A moment bootstrap for the Hubbard model with exchange on the square lattice of plaquettes at n = 1

Spin-½ electrons move on an infinite two-dimensional lattice with sites A, B, C and D in each cell. Each cell's bonds, with the far end's cell offset in brackets, are of two types:
  α (in plaquettes): A–B, A–C, B–D, C–D, with t = 1, J = 1
  β (between plaquettes): B–A(1,0), D–C(1,0), C–A(0,1), D–B(0,1), with t = 0.3, J = 0.09
Each site has four bonds.

  H = Σ_bonds [−t T_ij + J S_i·S_j] + Σ_sites (U/2) q_i²,

with T_ij = Σ_σ (c†_iσ c_jσ + h.c.), q_i = n_i − 1 and S_i the spin at i. Here U = 12. There is n = 1 electron per site, and e is the ground-state energy per site. Which families of operators raise the lower bound on e most?

Bounds on e are rounded outwards (lower ones down, upper ones up). Gaps and percentages come from the rounded bounds.

For any operators O_a, the matrix ⟨O_a† O_b⟩ is positive semidefinite. The expectation values (moments) of a ground state averaged over the symmetries of H, particle–hole included, obey this. So the least energy of all symmetric moments that do, and that have the given density, is a lower bound, which a sum of squares certifies. Sites are named by position, so B10 is site B of cell (1,0). The equation of motion
  [c↑(A11), H] = −0.3 [c↑(B01) + c↑(C10)] + 12(n↓(A11) − ½) c↑(A11) − [c↑(B11) + c↑(C11)] + 0.045([S(B01) + S(C10)]·σ c(A11))↑ + 0.5([S(B11) + S(C11)]·σ c(A11))↑
suggests which O to try, with σ the Pauli matrices.

Positive density matrices on single bonds, kept throughout, give e ≥ −1.69590. At that optimum the amplitudes g = ⟨c†_i↑ c_j↑⟩ around a site have Σg² = 4 × 0.3032² ≈ 0.368, above Pauli's limit ⟨n↑⟩(1 − ⟨n↑⟩) = 0.500 × 0.500 ≈ 0.250. Operators are taken from windows: those of radius 0 to 2, counted in bonds, around the sites B00 A10 hold 2, 8 and 18 sites. Taking as O every c_i and c†_i in the largest window gives −1.61789. That optimum has Σg² = 4 × 0.22222² ≈ 0.198. The site is empty, spin up, spin down or doubly occupied with probabilities 0.026, 0.474, 0.474 and 0.026, for which Cauchy–Schwarz allows 0.474(√0.026 + √0.026)² ≈ 0.049, so no state has these moments. Adding b_iσ = (2n_i,−σ − 1)c_iσ gives −1.11147. With windows of radius 0, 1 and 2 this bound is −1.69590, −1.12353 and −1.11147.

Upper bounds come from trial states. Uncorrelated sites, filled at random so as to minimize just the on-site terms, have energy 0. A Hartree–Fock state (local spins up to 0.49, hardly any net spin) gives e ≤ −0.44561. Separate strips holding 3/4 of the bonds, in matrix-product states of bond dimension 50, give e ≤ −0.71856. A gap is the distance from a lower bound to −0.71856, relative to the energy 0.71856 gained over the uncorrelated sites.

Each round now tries every remaining family and keeps the best. One-site operators fill the window of radius 2, and the others that of radius 1, which has 9 bonds. Here a pair i, j is a bond; a triple i, j, k is any three connected sites; l is two bonds from i. Adjoints and all spin components are included. The 4-site ρ is the density matrix of the sites B00 D00 A10 C10. A ground state also has ⟨[H, O]⟩ = 0, which is tried for number-conserving O of low degree whose equation needs no new moments. Each entry is the rise of the rounded lower bound, in percent of the distance 0.39291 from −1.11147 to the upper bound, and 0 stands for anything under 0.05.
family | new moments at first | round 1 | round 2 | round 3
{n_i, n_i², S_i, c†_i c_j} | 137 | 31.9 | 0 | 0
{c_i c_i, c_i c_j} | 48 | 0 | 0 | 0
q_i c_j | 80 | 3.4 | 0.2 | 0.1
S_i c_j | 96 | 92.0 | kept | kept
c†_i c_j c_j | 78 | 0.5 | 0.2 | 0.1
S_i S_j | 34 | 70.4 | 0 | 0
S_i b_j | 96 | 90.0 | 2.3 | 0.8
c_i c_j c_k | 179 | 0 | 0 | 0
q_i c_l | 152 | 0.1 | 0 | 0
S_i c_l | 217 | 4.6 | 4.5 | kept
4-site ρ | 160 | 16.7 | 2.4 | 0
⟨[H, O]⟩ = 0 | 0 | no equations | 0 | 0.1
Most of what S_i b_j offered in round 1 is also supplied by S_i c_j. Most of what S_i S_j offered in round 1 is also supplied by S_i c_j.

In the ladder each row adds to those above it. The last columns are some uncertified means at one optimum. Sums and limits use their unrounded values.
added | moments | largest matrix | seconds for this solve alone | lower bound | gap | q_i² | T_ij on α | S_i·S_j on α | T_ij on β | S_i·S_j on β | Σg² | its Cauchy–Schwarz limit
bonds only | 13 | 4 | <0.1 | −1.69590 | 136% | 0.102 | 1.213 | −0.673 | 1.213 | −0.673 | 0.368 | 0.092
c_i | 22 | 18 | <0.1 | −1.61789 | 125% | 0.052 | 0.889 | −0.711 | 0.889 | −0.711 | 0.198 | 0.049
b_i | 45 | 36 | <0.1 | −1.11147 | 55% | 0.037 | 0.500 | −0.722 | 0.148 | −0.722 | 0.034 | 0.035
S_i c_j | 141 | 54 | <0.1 | −0.75002 | 4.4% | 0.033 | 0.419 | −0.477 | 0.108 | −0.196 | 0.023 | 0.032
S_i c_l | 395 | 78 | 0.2 | −0.73229 | 1.9% | 0.032 | 0.415 | −0.475 | 0.085 | −0.092 | 0.022 | 0.031
S_i b_j | 612 | 96 | 0.5 | −0.72933 | 1.5% | 0.031 | 0.413 | −0.476 | 0.071 | −0.086 | 0.022 | 0.030
all the others at once | 1706 | 156 | 4 | −0.72685 | 1.2% | 0.031 | 0.411 | −0.478 | 0.061 | −0.053 | 0.022 | 0.030
A spin with four neighbours has Σ_j S_i·S_j ≥ −1.5. In the row 'b_i', a site holds a spin with probability 0.964, which allows −1.446, yet the sum is −2.890. The later rows respect this to 0.01.

From the bound −0.72933 after round 3, leaving out c_i costs 0.19139; b_i costs 0.16833; S_i c_l costs 0.01161; S_i c_j costs 0.00915; S_i b_j costs 0.00296.

The gap 0.00829 of the best bound splits among the terms of H by the difference of their uncertified means:
term | coefficient per site | mean in the bound | in the best trial state | part of the gap
q_i² | 6 | 0.03096 | 0.02973 | −0.00738
T_ij on α bonds | −1 | 0.41141 | 0.40852 | 0.00289
S_i·S_j on α bonds | 1 | −0.47823 | −0.48080 | −0.00257
T_ij on β bonds | −0.3 | 0.06067 | 0.02231 | 0.01151
S_i·S_j on β bonds | 0.09 | −0.05304 | −0.01033 | 0.00384

Result: −0.72685 ≤ e ≤ −0.71856, a gap of 1.2%. The best mean-field energy found, −0.44561, is too high by 0.27295 to 0.28124.